Bounds on ground-state correlations in the extended Hubbard model on the two-leg ladder with flux π at n = 2/3

Spin-½ electrons move on an infinite one-dimensional lattice with sites A and B in each cell. Each cell's bonds, with the far end's cell offset in brackets, are of two types:
  α: A–A(1), with t = 1; B–B(1), with t = −1
  β (rungs): A–B, with t = 1.5
Each site has three bonds.

  H = Σ_bonds [−t T_ij + V n_i n_j] + Σ_sites U d_i,

with T_ij = Σ_σ (c†_iσ c_jσ + h.c.), n_i = n_i↑ + n_i↓ and d_i = n_i↑ n_i↓. Here V = −0.5 and U = 4. There are n = 2/3 electrons per site, or 4/3 per cell, and e is the ground-state energy per site. What can be proved about ⟨d(A0)⟩ and ⟨n(A0) n(B0)⟩ and about other local means, in any ground state averaged over the translations and point symmetries of H? Sites are named by position, so B1 is site B of cell 1.

Bounds and proved ranges are rounded outwards (lower ends down, upper ends up). Percentages and ratios come from the printed numbers.

Averaging also over spin rotations changes none of the means bounded here. The state's expectation values (moments) have the given density, and obey four more kinds of constraint. Minimizing and maximizing a mean over all symmetric moments that do so is a semidefinite program, whose dual certifies the range. Symmetries may change signs of c, so within a type a hopping on a bond of opposite t counts with a minus sign.

Positivity: ⟨O†O⟩ ≥ 0 for every O on one bond, and for all linear combinations of the following. Operators are taken from windows: those of radius 0 to 3, counted in bonds, around the sites A0 B0 A1 hold 3, 7, 11 and 15 sites. The largest supplies c_i; b_i. That of radius 1 supplies S_i; {n_i, n_i²}; c_i c_i; c†_i c_j; c_i c_j; ñ_i c_j; S_i c_j; c†_i c_j c_j; S_i S_j. Here a pair i, j is a bond; ñ_i = n_i − 1; b_iσ = (2n_i,−σ − 1)c_iσ; S is the spin. Adjoints and all spin components are included. Positivity is also imposed for all O on the sites A0 B0 A1 B1. These involve 746 moments and give e ≥ −1.5340.

Energy: a ground state lies below every trial state. Uncorrelated sites, filled at random so as to minimize just the on-site terms, have energy −1/3. A Hartree–Fock state in a tripled cell (local spins up to 0.26, hardly any net spin) gives e ≤ −1.3583. Matrix-product states of bond dimension 16, 40 and 100 give e ≤ −1.4521, −1.4675 and −1.4726. So the moments' energy is held below −1.4726.

Stationarity: ⟨[H, O]⟩ = 0 for every number-conserving O. A search among O of low degree gave four independent equations with no new moments, raising the bound to −1.5337.

Stability: the state is a ground state of H − μN for some chemical potential μ, so ⟨O†[H − μN, O]⟩ ≥ 0. This is imposed for linear combinations of one-site operators from the window of radius 1. Since μ is unknown, they have to conserve N. For Hermitian O it is the sum rule ⟨[O, [H, O]]⟩ ≥ 0, and with X_ij = Σ_σ (c†_iσ c_jσ + h.c.) n_i,−σ:
  O = d(A0) gives 1.5⟨X(A0,B0)⟩ + 2⟨X(A0,A1)⟩ ≥ 0;
  O = n(A0) gives 1.5⟨T(A0,B0)⟩ + 2⟨T(A0,A1)⟩ ≥ 0.

The table has the proved ranges as constraints are added, and then as some are weakened again.
constraints | ⟨d(A0)⟩ | ⟨n(A0) n(B0)⟩ | seconds
single bonds and energy | 0.0000 to 0.2228 | 0.005 to 0.898 | <0.1
positivity and energy | 0.0105 to 0.0790 | 0.251 to 0.488 | 5
+ stationarity | 0.0230 to 0.0714 | 0.267 to 0.472 | 4
+ stability | 0.0230 to 0.0714 | 0.267 to 0.472 | 5
all four, with the mean-field ceiling −1.3583 | 0.0135 to 0.1028 | 0.217 to 0.562 | 5
no energy ceiling | 0.0000 to 0.3334 | 0.000 to 1.334 | 5
no energy ceiling and no stability | 0.0000 to 0.3334 | 0.000 to 1.334 | 5
For ⟨d(A0)⟩, stationarity narrows the range by 29%. With no ceiling it is 6.9 times as wide. For ⟨n(A0) n(B0)⟩, stationarity narrows the range by 14%. With no ceiling it is 6.5 times as wide.

With all constraints, and P_ij = c†_i↑ c†_i↓ c_j↓ c_j↑ + h.c., the proved ranges are these, beside uncertified values.
mean | bonds apart | proved range | best trial state | mean field
⟨d(A0)⟩ | 0 | 0.0230 to 0.0714 | 0.0462 | 0.0774
⟨T(A0,B0)⟩ | 1 | 0.694 to 0.991 | 0.865 | 0.922
⟨T(A0,A1)⟩ | 1 | 0.598 to 0.857 | 0.720 | 0.717
⟨T(A0,A2)⟩ | 2 | 0.062 to 0.613 | 0.421 | 0.349
⟨T(A0,B2)⟩ | 3 | −0.113 to 0.440 | 0.231 | 0.155
⟨T(A0,A3)⟩ | 3 | −0.332 to 0.383 | 0.051 | 0.054
⟨S(A0)·S(A1)⟩ | 1 | −0.187 to 0.013 | −0.083 | −0.062
⟨S(A0)·S(B0)⟩ | 1 | −0.172 to 0.014 | −0.078 | −0.040
⟨S(A0)·S(A2)⟩ | 2 | −0.303 to 0.250 | −0.044 | −0.027
⟨S(A0)·S(B1)⟩ | 2 | −0.148 to 0.094 | −0.006 | −0.020
⟨n(A0) n(B0)⟩ | 1 | 0.267 to 0.472 | 0.356 | 0.301
⟨n(A0) n(A1)⟩ | 1 | 0.322 to 0.498 | 0.399 | 0.369
⟨n(A0) n(B1)⟩ | 2 | 0.331 to 0.556 | 0.434 | 0.440
⟨n(A0) n(A2)⟩ | 2 | 0.292 to 0.585 | 0.427 | 0.423
⟨P(A0,A1)⟩ | 1 | −0.006 to 0.076 | 0.033 | 0.053
⟨P(A0,B0)⟩ | 1 | −0.005 to 0.079 | 0.043 | 0.076

The sign of the spin correlation is left open for ⟨S(A0)·S(A1)⟩, ⟨S(A0)·S(B0)⟩, ⟨S(A0)·S(A2)⟩ and ⟨S(A0)·S(B1)⟩. The ranges exclude the mean-field value of ⟨d(A0)⟩. The energy itself is known to 5.4% of the 1.1393 gained over the uncorrelated sites: −1.5337 ≤ e ≤ −1.4726.